Casimir bounds for V₅ as a cubane with a dangling site

Sites 1, 2, 3 are V³⁺ (s = 1); sites 4, 5 are V⁴⁺ (s = 1/2). H = Σ J Sᵢ·Sⱼ over 7 bonds (model values, cm⁻¹):
J = 60 on 4–5
J = 30 on 1–2, 1–3, 2–3
J = 20 on 1–4, 2–4, 3–4
Bound E₀, the lowest of its 108 energies, by splitting H into solvable pieces.

Bounds are rounded outwards (lower ones down, upper ones up). Gaps come from the printed bounds.

If H is a sum of pieces, E₀ is at least the sum of their lowest eigenvalues. S(A) sums the spins on the sites A, so S(A)² = Σ s(s+1) + 2Σ Sᵢ·Sⱼ. Two such spins of sizes a and b, coupled to c (written a ⊗ b → c), have S(A)·S(B) = [c(c+1) − a(a+1) − b(b+1)]/2. Images are under the 6 symmetries generated by (2 3) and (1 2).

Minimizing each bond, E₀ ≥ −3×30×1×(1 + 1) − 3×20×(1/2)×(1 + 1) − 60×(1/2)×(1/2 + 1) = −285. That would need S₁·S(2,3,4) = −2×2 − 1 = −5, below its minimum −3.5.

A star is a site with some of its neighbours. A linear program shares the couplings among stars:
  15 S₁·S(2,3) ≥ −15×1×(2 + 1) = −45; likewise S₂·S(1,3) and S₃·S(1,2)
  20 S₄·S(1,5) ≥ −20×(1/2)×(3/2 + 1) = −25; likewise S₄·S(2,5) and S₄·S(3,5)
Pairs in several pieces get their full J: 2×15 = 30 on 1–2; 3×20 = 60 on 4–5 (and pairs equivalent by symmetry). So E₀ ≥ −3×45 − 3×25 = −210. No weights do better: ⟨Sᵢ·Sⱼ⟩ = −1.5 on 1–2, 1–3, 2–3; −0.5 on 1–4, 2–4, 3–4; −0.75 on 4–5 obeys all such inequalities at this energy. But it makes S(1,2,3,4)² = 6.75 + 2×(−3×1.5 − 3×0.5) = −5.25, below its minimum 0.75.

Adding triangles and tetrahedra:
  10 S(1,2,3,4)² ≥ 10×(1/2)×(3/2) = 7.5
  5 S(1,2,3)² ≥ 0
  60 S₄·S₅ ≥ −60×(1/2)×(1/2 + 1) = −45
Pairs in several pieces get their full J: 20 + 10 = 30 on 1–2. Subtract the squares' s(s+1) terms, 45×2 + 10×0.75 = 97.5. So E₀ ≥ 7.5 − 45 − 97.5 = −135.

Any state's mean energy bounds E₀ from above. A collinear state with 2, 4 down frustrates 1–3, 2–4 and gives −2×30 − 15 − 2×10 + 10 + 30 = −55. In a coupled state Sᵢ acts as gᵢS(A) (projection theorem), with g = 1 at first. Joining A to B adds the energy K times the product S(A)·S(B), where K = Σ J gᵢgⱼ over the bonds between them:
  S₄ with S₅, 1/2 ⊗ 1/2 → 0: product (0 − 0.75 − 0.75)/2 = −0.75, K = 60, energy −45.
  S₁ with S₃, 1 ⊗ 1 → 1: product (2 − 2 − 2)/2 = −1, K = 30, energy −30; g scales by 1/2 and 1/2.
  S(1,3) with S₂, 1 ⊗ 1 → 0: product (0 − 2 − 2)/2 = −2, K = 2×30×(1/2) = 30, energy −60.
So E₀ ≤ −45 − 30 − 60 = −135, with S = 0.

method | certified E₀ | relative gap to −135.00
7 bonds | ≥ −285.00 | 111%
+ 23 stars | ≥ −210.00 | 56%
+ 5 triangles and tetrahedra | ≥ −135.00 | 0
SDP, ⟨O†O⟩ ≥ 0 for O linear in the spins (4 moments, <0.1 s) | ≥ −140.01 | 3.7%
SDP, O quadratic (13 moments, <0.1 s) | ≥ −135.0001 | <0.001%
collinear | ≤ −55.00 | 59%
coupled | ≤ −135.00 | 0

The bounds meet: E₀ = −135 cm⁻¹ exactly, and the coupled state minimizes every piece of the last split at once.